Glauber dynamics of a lattice gas on the breathing kagome lattice

Every site of the breathing kagome lattice (each site has 2 up-triangle bonds and 2 down-triangle bonds) has a particle (●) or none (○). A configuration's weight has a factor 2 per up-triangle bond with both ends occupied, 1/4 per down-triangle bond with both ends occupied and 2 per particle. At rate 1 each site is redrawn given the rest. Bound the generator's least nonzero decay rate Δ, for all large periodic systems whose sides are multiples of 6 cells.

All bounds and ranges are rounded outwards (lower limits down, upper ones up). The percentage width comes from the printed bounds.

Dobrushin's bound. A one-site difference between two coupled copies heals at rate 1. It spreads to a neighbour no faster than its influence, the total variation by which it changes that neighbour's law. So Δ ≥ 1 − Σ influence. Throughout, outside neighbours are treated as independent, even if shared or adjacent, which only adds cases. A site's law, as one neighbour (the partner) changes, with one row for each value of its odds:
other neighbours | odds ●:○ without the partner | P(●) if the partner is ●, ○ | influence
up-triangle bond:
up-triangle ●, down-triangle ●● | 1:4 | 1/3, 1/5 | 2/15
up-triangle ●, down-triangle ●○ | 1:1 | 2/3, 1/2 | 1/6
up-triangle ●, down-triangle ○○ | 4:1 | 8/9, 4/5 | 4/45
up-triangle ○, down-triangle ●● | 1:8 | 1/5, 1/9 | 4/45
up-triangle ○, down-triangle ●○ | 1:2 | 1/2, 1/3 | 1/6
up-triangle ○, down-triangle ○○ | 2:1 | 4/5, 2/3 | 2/15
down-triangle bond:
up-triangle ●●, down-triangle ● | 2:1 | 1/3, 2/3 | 1/3
up-triangle ●●, down-triangle ○ | 8:1 | 2/3, 8/9 | 2/9
up-triangle ●○, down-triangle ● | 1:1 | 1/5, 1/2 | 3/10
up-triangle ●○, down-triangle ○ | 4:1 | 1/2, 4/5 | 3/10
up-triangle ○○, down-triangle ● | 1:2 | 1/9, 1/3 | 2/9
Here 1 − (2·1/6 + 2·1/3) is 0, so it fails.

Pairs. Minus the generator is a sum H of projectors hₓ = 1 − (conditional average over site x), which commute unless adjacent, so H² ≥ H + Σ{h,h′} over bonds. Also {h,h′} ≥ −c(h + h′), with c the two sites' maximal correlation given the rest. The largest distinct values:
bond | their odds without each other | joint weights | c²
up-triangle | 1:1, 1:1 | [[2,1], [1,1]] | 1²/(3·2·3·2) = 1/36
down-triangle | 2:1, 2:1 | [[1,2], [2,1]] | 3²/(3·3·3·3) = 1/9
So the largest c on each bond equals the largest influence, and this gains nothing on Dobrushin.

The coefficient of h may depend on the other sites, which h leaves alone. An exact check shows {h,h′} + ah + a′h′ ≥ 0 with these a, listed by the site's odds without its partner, for partner ●, ○:
down-triangle bond: 2:1 → 0.334, 0.334; 8:1 → 0.207, 0.319; 4:1 → 0.294, 0.316; 1:1 → 0.316, 0.294; 1:2 → 0.319, 0.207
up-triangle bond: 1:4 → 0.118, 0.187; 4:1 → 0.132, 0.084; 1:8 → 0.084, 0.132; 2:1 → 0.187, 0.118; 1:1 → 0.182, 0.158; 1:2 → 0.158, 0.182
Over its bonds, a site's a add up, for example, to 2·0.334 + 2·0.118 = 0.904 amid up-triangle ●●, down-triangle ●●; 0.334 + 0.207 + 2·0.182 = 0.905 amid up-triangle ●●, down-triangle ●○; 2·0.316 + 0.187 + 0.084 = 0.903 amid up-triangle ●○, down-triangle ●●; 0.294 + 0.294 + 0.158 + 0.158 = 0.904 amid up-triangle ●○, down-triangle ●○; 2·0.316 + 0.084 + 0.187 = 0.903 amid up-triangle ●○, down-triangle ○○; 0.334 + 0.207 + 2·0.182 = 0.905 amid up-triangle ○○, down-triangle ●○; 2·0.334 + 2·0.118 = 0.904 amid up-triangle ○○, down-triangle ○○. The largest possible sum is 0.905, so Δ ≥ 0.095.

Clusters. A semidefinite program shares the products in H² among the bonds and the connected sets of k sites, so that each set's Σb{h,h′} + Σah is ≥ 0 for every boundary. Then Δ ≥ 1 − Σa, summed over the sets that contain a site.
k | shapes | boundary cases | Δ ≥ (each a constant) | Δ ≥ (each a depends on the neighbours) | unknowns in the latter | seconds
2 | 2 | 36 | none | 0.0985 | 22 | 0.04
3 | 3 | 176 | 0.371 | 0.400 | 83 | 0.3
4 | 4 | 678 | 0.385 | 0.408 | 162 | 7
Without the positive products of non-neighbours, k = 4 gives 0.404.

Upper bound. Δ ≤ ⟨H²⟩/⟨H⟩ for any test function. Take Σεₓuₓ, with u = 1, 0 on ●, ○ and ε having phases in multiples of π/3 whose differences have mean cosine 1 on up-triangle bonds and −1/2 on down-triangle bonds (averaging over the pattern's symmetric images gives every such bond that mean). With dₓ = hₓuₓ, the ratio is 1 + 2Σ_bonds Re(ε*ε′)⟨dd′⟩/Σ_sites |ε|²⟨d²⟩. Each average lies between its extremes over all boundary conditions of a surrounding patch:
patch | ⟨d²⟩ | ⟨dd′⟩ up-triangle | ⟨dd′⟩ down-triangle | Δ ≤
7 sites (0.02 s) | 0.189 to 0.208 | −0.0305 to −0.026 | 0.0531 to 0.0602 | 0.495
10 sites (0.03 s) | 0.195 to 0.207 | −0.0304 to −0.0274 | 0.054 to 0.0596 | 0.475
14 sites (0.05 s) | 0.198 to 0.205 | −0.0301 to −0.0282 | 0.0557 to 0.0585 | 0.454
20 sites (0.8 s) | 0.2 to 0.204 | −0.0296 to −0.0288 | 0.0567 to 0.0575 | 0.440
Per cell, the last is 1 + (−6·0.0288 − 3·0.0567)/(3·0.204). So 0.408 ≤ Δ ≤ 0.440, a width of 7.3% of the upper bound.